Ising model on the NbO net, with J₁, J₂, J₃, J₄ and J₅

The infinite NbO net consists of the integer points (x, y, z) with one or two odd coordinates, with metric R² = x² + y² + z². Each site has a spin σ = ±1, and H = Σ J σᵢσⱼ, counting each pair once, with couplings labelled by symmetry class.

class | R² | example | pairs per site
1 | 1 | (1,0,0) to (1,1,0) | 2
2 | 2 | (1,0,0) to (0,1,0) | 4
3 | 3 | (1,1,0) to (0,0,1) | 4
4 | 4 | (0,1,0) to (2,1,0), a site at its midpoint | 2
5 | 5 | (−1,0,0) to (1,1,0) | 8

Bound the ground-state energy per site, E₀, for (J₁, J₂, J₃, J₄, J₅) = (−4, 1, −1, 1, 1), (−20, −11, 10, 12, 2), (−8, 4, −4, 2, 1), (4, 1, 1, −1, −1) and (6, −1, −4, 6, 3).

With spatial averages C = ⟨σᵢσⱼ⟩, the energy per site is E = 2J₁C₁ + 4J₂C₂ + 4J₃C₃ + 2J₄C₄ + 8J₅C₅. An inequality that holds in every state of a small cluster can be averaged over all the cluster's symmetry images. That makes it a linear constraint on these moments in any configuration, periodic or not. Below, a, b, c, … are the values on a cluster's sites, in order, and brackets give the classes of their pairs. Each step adds a constraint that the last optimum violates, and minimizes E again. The steps were picked from a wider search, with the final certificate known.

For (−4, 1, −1, 1, 1), E = −8C₁ + 4C₂ − 4C₃ + 2C₄ + 8C₅. Term by term, E ≥ −26 at the moments (C₁, C₂, C₃, C₄, C₅) = (1, −1, 1, −1, −1).
On the right triangle a (1,0,0), b (0,1,0), c (1,1,0) [ac, bc in class 1; ab in 2], ⟨(a+b−c)²⟩ = 3 − 4C₁ + 2C₂ ≥ 1, as the sum is odd, so L₁ = 1 − 2C₁ + C₂ ≥ 0. It was −2 at the last optimum; now linear programming gives E ≥ −18 at (1, 1, 1, −1, −1).
On the triangle a (0,1,0), b (2,1,0), c (1,0,1) [ac, bc in 3; ab in 4], (a+b−c)² ≥ 1 gives L₂ = 1 − 2C₃ + C₄ ≥ 0. It was −2; now E ≥ −14 at (1, 1, 1, 1, −1).
On (1,0,0), (0,1,0), (2,1,1) [ab in 2; ac in 3; bc in 5], (b+c−a)² ≥ 1 gives L₃ = 1 − C₂ − C₃ + C₅ ≥ 0. It was −2, but (1/2, 0, 0, −1, −1) still reaches −14.
On (0,1,0), (0,0,1), (2,1,1) [ab in 2; ac, bc in 5], (a+b+c)² ≥ 1 gives L₄ = 1 + C₂ + 2C₅ ≥ 0. It was −1; now E ≥ −34/3 at (2/3, 1/3, 0, −1, −2/3).
On (0,1,0), (1,1,0), (2,1,0) [ab, bc in 1; ac in 4], (a−b+c)² ≥ 1 gives L₅ = 1 − 2C₁ + C₄ ≥ 0. It was −4/3; now E ≥ −10 at (1/2, 0, 1/2, 0, −1/2).
On a (−1,0,0), b (0,1,0), c (1,1,0), d (0,0,1), e (1,0,1) [bc, de in 1; ab, ad, bd, ce in 2; be, cd in 3; ac, ae in 5], ⟨(a−b+c−d+e)²⟩ = 5 − 4C₁ − 4C₃ + 4C₅ ≥ 1, so L₆ = 1 − C₁ − C₃ + C₅ ≥ 0. It was −1/2; now E ≥ −26/3 at (1/3, −1/3, 1/3, −1/3, −1/3).
On a (1,0,0), b (0,1,0), c (2,1,0), d (1,2,0), e (1,1,2) [ab, ac, bd, cd in 2; ad, bc in 4; ae, be, ce, de in 5], ⟨(a+b+c+d+e)²⟩ = 5 + 8C₂ + 4C₄ + 8C₅ ≥ 1, so L₇ = 1 + 2C₂ + C₄ + 2C₅ ≥ 0. It was −2/3; now E ≥ −8 at (1/2, 0, 0, 0, −1/2).
The certificate is E + 8 = L₁ + L₄ + L₅ + 4L₆ + L₇, in which no term is negative. From above, a search of periodic cells suggests σ = −1 only at (1,0,0), (0,1,0), (1,1,0), (1,2,0), (1,3,0), (0,0,1), (1,0,1), (2,0,1), (3,0,1), (0,1,1), (0,1,2), (0,1,3), with periods (2,2,2), (2,−2,2), (−2,2,2) (24-site cell). Per cell 12 of 48, 48 of 96, 48 of 96, 24 of 48 and 144 of 192 pairs are antiparallel, which matches the optimum, so E₀ = −8.
Relative to the ordering energy (a uniformly random configuration’s energy minus this one’s), 8, the gap went 225%, 125%, 75%, 75%, 42%, 25%, 8.3%, 0, and dropping one constraint reopens it to 25% (L₁), 8.3% (L₄), 25% (L₅), 25% (L₆) or 8.3% (L₇). For general couplings the multipliers are (4J₂ − J₁ − 2J₄ − 4J₅)/2 on L₁, (8J₃ + 12J₅ − J₁ − 4J₂ − 2J₄)/2 on L₄, (4J₃ + 2J₄ + 4J₅ − J₁ − 4J₂)/2 on L₅, −4J₃ on L₆ and (J₁ + 4J₂ − 4J₃ + 2J₄ − 4J₅)/2 on L₇. Varying J₂ alone, the proof holds for 1/2 ≤ J₂ ≤ 3/2.

For (−20, −11, 10, 12, 2), E = −40C₁ − 44C₂ + 40C₃ + 24C₄ + 16C₅. With L₁ to L₇, E ≥ −124 at (0, 1, −1, −1, −1).
On (1,0,0), (1,1,0), (0,0,1) [ab in 1; ac in 2; bc in 3], (b+c−a)² ≥ 1 gives L₈ = 1 − C₁ − C₂ + C₃ ≥ 0. It was −1; now E ≥ −84 at (−1, 1, −1, −1, −1).
On (1,0,0), (−1,1,0), (1,2,0) [ac in 4; ab, bc in 5], (a+b+c)² ≥ 1 gives L₉ = 1 + C₄ + 2C₅ ≥ 0. It was −2; now E ≥ −68 at (0, 1, 0, −1, 0).
On (1,0,0), (0,1,0), (2,1,0) [ab, ac in 2; bc in 4], (b+c−a)² ≥ 1 gives L₁₀ = 1 − 2C₂ + C₄ ≥ 0. It was −2; now E ≥ −64 at (0, 0, −1, −1, 0).
On the sites of L₂, (a+b+c)² ≥ 1 gives L₁₁ = 1 + 2C₃ + C₄ ≥ 0. It was −2; now E ≥ −164/3 at (1/3, 1/3, −1/3, −1/3, −1/3).
On a (1,0,0), b (0,1,0), c (1,1,0), d (2,1,0), e (1,0,1) [ac, ae, bc, cd in 1; ab, ad, ce in 2; be, de in 3; bd in 4], ⟨(b+d+e−a−c)²⟩ = 5 − 4C₁ − 6C₂ + 4C₃ + 2C₄ ≥ 1, so L₁₂ = 2 − 2C₁ − 3C₂ + 2C₃ + C₄ ≥ 0. It was −2/3; now E ≥ −48 at (1/2, 0, −1/2, 0, −1/2).
On a (1,−1,0), b (1,0,0), c (1,1,0), d (0,0,1), e (2,0,1) [ab, bc in 1; bd, be in 2; ad, ae, cd, ce in 3; ac, de in 4], ⟨(a−b+c+d+e)²⟩ = 5 − 4C₁ − 4C₂ + 8C₃ + 4C₄ ≥ 1, so L₁₃ = 1 − C₁ − C₂ + 2C₃ + C₄ ≥ 0. It was −1/2; now E ≥ −228/5 at (3/5, 1/5, −1/5, 1/5, −3/5).
On (−1,0,0), (0,1,0), (1,1,0) [bc in 1; ab in 2; ac in 5], (a−b+c)² ≥ 1 gives L₁₄ = 1 − C₁ − C₂ + C₅ ≥ 0. It was −2/5; now E ≥ −124/3 at (1/3, 1/3, 0, −1/3, −1/3).
The certificate is E + 124/3 = (4/3)L₅ + (8/3)L₁₀ + (4/3)L₁₂ + (56/3)L₁₃ + 16L₁₄. Take σ = −1 only where x + y + z ≡ 0, 1, 2 mod 6 (18-site cell). Per cell 12 of 36, 24 of 72, 36 of 72, 24 of 36 and 96 of 144 pairs are antiparallel, which matches the optimum, so E₀ = −124/3.
Relative to the ordering energy, 124/3, the gap went 200%, 103%, 65%, 55%, 32%, 16%, 10%, 0, and dropping one constraint reopens it to 2.6% (L₅), 1.6% (L₁₂), 16% (L₁₃) or 10% (L₁₄). Dropping just L₁₀ costs nothing. As C₁ = 1/3 − (1/3)L₅ + (1/3)L₁₀ − (1/3)L₁₂ + (1/3)L₁₃, any configuration within ε of E₀ has 1/3 − (1/4)ε ≤ C₁ ≤ 1/3 + (1/8)ε.

For (−8, 4, −4, 2, 1), E = −16C₁ + 16C₂ − 16C₃ + 4C₄ + 8C₅. With L₁ to L₁₄, E ≥ −28 at (0, −1, 1, 1, 0).
On the sites of L₈, (a−b+c)² ≥ 1 gives L₁₅ = 1 − C₁ + C₂ − C₃ ≥ 0. It was −1; now E ≥ −92/5 at (2/5, −1/5, 2/5, −1/5, −1/5).
On a (1,0,0), b (0,1,0), c (1,1,0), d (0,0,1), e (1,0,1) [ac, ae, bc, de in 1; ab, ad, bd, ce in 2; be, cd in 3], ⟨(a+b−c+d−e)²⟩ = 5 − 8C₁ + 8C₂ − 4C₃ ≥ 1, so L₁₆ = 1 − 2C₁ + 2C₂ − C₃ ≥ 0. It was −3/5; now E ≥ −76/5 at (0, −1/5, 3/5, 1/5, −2/5).
On a (1,0,−1), b (0,1,0), c (2,1,0), d (1,2,0), e (1,0,1) [bd, cd in 2; ab, ac, be, ce in 3; ae, bc in 4; ad, de in 5], ⟨(a−b−c+d+e)²⟩ = 5 − 4C₂ − 8C₃ + 4C₄ + 4C₅ ≥ 1, so L₁₇ = 1 − C₂ − 2C₃ + C₄ + C₅ ≥ 0. It was −1/5; now E ≥ −44/3 at (−1/6, −1/3, 2/3, 1/3, −1/3).
The certificate is E + 44/3 = (4/3)L₂ + (8/3)L₄ + 8L₁₆ + (8/3)L₁₇. Take σ = +1 only where x + z ≡ 0 mod 2 (3-site cell). Per cell 4 of 6, 8 of 12, 0 of 12, 0 of 6 and 16 of 24 pairs are antiparallel, and the moments are (−1/3, −1/3, 1, 1, −1/3), so E₀ = −44/3.
Relative to the ordering energy, 44/3, the gap went 91%, 25%, 3.6%, 0, and dropping one constraint reopens it to 3.6% (L₂), 9.1% (L₄), 25% (L₁₆) or 3.6% (L₁₇).

For (4, 1, 1, −1, −1), E = 8C₁ + 4C₂ + 4C₃ − 2C₄ − 8C₅. With L₁ to L₁₇, E ≥ −26 at (−1, −1, −1, 1, 1).
On the sites of L₄, (a+b−c)² ≥ 1 gives L₁₈ = 1 + C₂ − 2C₅ ≥ 0. It was −2; now E ≥ −18 at (−1, −1, −1, 1, 0).
On (1,0,0), (1,2,0), (1,0,1) [ac in 1; ab in 4; bc in 5], (a−b+c)² ≥ 1 gives L₁₉ = 1 + C₁ − C₄ − C₅ ≥ 0. It was −1; now E ≥ −66/5 at (−1, −3/5, −2/5, −1/5, 1/5).
On the sites of L₁, (a+b+c)² ≥ 1 gives L₂₀ = 1 + 2C₁ + C₂ ≥ 0. It was −8/5; now E ≥ −10 at (−2/3, 1/3, −1/3, −1/3, 2/3).
On the sites of L₆, ⟨(b+c+d+e−a)²⟩ = 5 + 4C₁ + 4C₃ − 4C₅ ≥ 1, so L₂₁ = 1 + C₁ + C₃ − C₅ ≥ 0. It was −2/3, but (0, −1, −1, 1, 0) still reaches −10.
On the sites of L₁₆, ⟨(a+b+c+d+e)²⟩ = 5 + 8C₁ + 8C₂ + 4C₃ ≥ 1, so L₂₂ = 1 + 2C₁ + 2C₂ + C₃ ≥ 0. It was −2; now E ≥ −8 at (−1/2, 0, 0, 0, 1/2).
The certificate is E + 8 = (3/2)L₁₈ + 2L₁₉ + (1/2)L₂₀ + 3L₂₁ + L₂₂. Take σ = −1 only at (1,0,0), (0,1,0), (3,1,0), (1,2,0), (0,0,1), (2,0,1), (2,1,1), (1,2,1), (0,3,1), (0,1,2), (1,1,2), (1,0,3), with periods (2,2,2), (2,−2,2), (−2,2,2) (24-site cell). Per cell 36 of 48, 48 of 96, 48 of 96, 24 of 48 and 48 of 192 pairs are antiparallel, which matches the optimum, so E₀ = −8.
Relative to the ordering energy, 8, the gap went 225%, 125%, 65%, 25%, 25%, 0, and dropping one constraint reopens it to 25% (L₁₈), 25% (L₁₉), 2.8% (L₂₀), 25% (L₂₁) or 25% (L₂₂). The simpler choice of σ = −1 only where z ≡ 0 mod 2 (6-site cell) has moments (1/3, −1/3, −1, 1, 1/3), so the certificate's nonzero term is L₂₀ = 4/3, and it lies (1/2)·(4/3) = 2/3 above the lower bound.

For (6, −1, −4, 6, 3), E = 12C₁ − 4C₂ − 16C₃ + 12C₄ + 24C₅. With L₁ to L₂₂, E ≥ −116/5 at (−3/5, 1/5, 1/5, 1/5, −3/5).
On a (1,−1,0), b (−1,0,0), c (0,1,0), d (1,1,0), e (0,0,1) [cd in 1; bc, be, ce in 2; ae, de in 3; ad in 4; ab, ac, bd in 5], ⟨(a+b+c+d−e)²⟩ = 5 + 2C₁ − 2C₂ − 4C₃ + 2C₄ + 6C₅ ≥ 1, so L₂₃ = 2 + C₁ − C₂ − 2C₃ + C₄ + 3C₅ ≥ 0. It was −4/5; now E ≥ −20 at (−3/5, 1/5, 0, −3/5, −1/5).
On the sites of L₁₃, ⟨(a+b+c−d−e)²⟩ = 5 + 4C₁ − 4C₂ − 8C₃ + 4C₄ ≥ 1, so L₂₄ = 1 + C₁ − C₂ − 2C₃ + C₄ ≥ 0. It was −2/5; now E ≥ −58/3 at (−1/2, 0, 1/12, −1/3, −1/3).
On a (1,0,−2), b (1,0,−1), c (1,−2,0), d (1,−1,0), e (−1,0,0), f (1,0,0), g (3,0,0), k (1,1,0), l (1,2,0), m (1,0,1), o (1,0,2), add these lines, whose means follow the arrows:
  4(bf + df + fk + fm) + 2(ab + cd + kl + mo) → 24C₁
  4(bd + bk + dm + km) → 16C₂
  4(bm + dk) + 2(af + cf + fl + fo) → 16C₄
  2(ad + ak + bc + bl + cm + do + ko + lm) + be + bg + de + dg + ek + em + gk + gm → 24C₅
Over 2¹¹ states the least sum is −16, so L₂₅ = 2 + 3C₁ + 2C₂ + 2C₄ + 3C₅ ≥ 0. It was −7/6; now E ≥ −52/3 at (−1/3, 1/3, 0, −1/3, −1/3).
The certificate is E + 52/3 = 2L₁₇ + (16/3)L₂₃ + (2/3)L₂₄ + 2L₂₅. Take σ = −1 only at (0,1,0), (1,1,0), (0,0,1), with periods (1,1,1), (1,−1,1), (2,0,−2) (6-site cell). Per cell 8 of 12, 16 of 24, 4 of 24, 4 of 12 and 32 of 48 pairs are antiparallel, and the moments are (−1/3, −1/3, 2/3, 1/3, −1/3), so E₀ = −52/3.
Relative to the ordering energy, 52/3, the gap went 34%, 15%, 12%, 0, and dropping one constraint reopens it to 2.6% (L₁₇), 15% (L₂₃), 2.2% (L₂₄) or 12% (L₂₅). The simpler choice of σ = +1 only where x + z ≡ 0 mod 2 (3-site cell) has moments (−1/3, −1/3, 1, 1, −1/3), so the certificate's nonzero term is L₂₅ = 4/3, and it lies 2·(4/3) = 8/3 above the lower bound.

The searches whose results were kept took 1 s.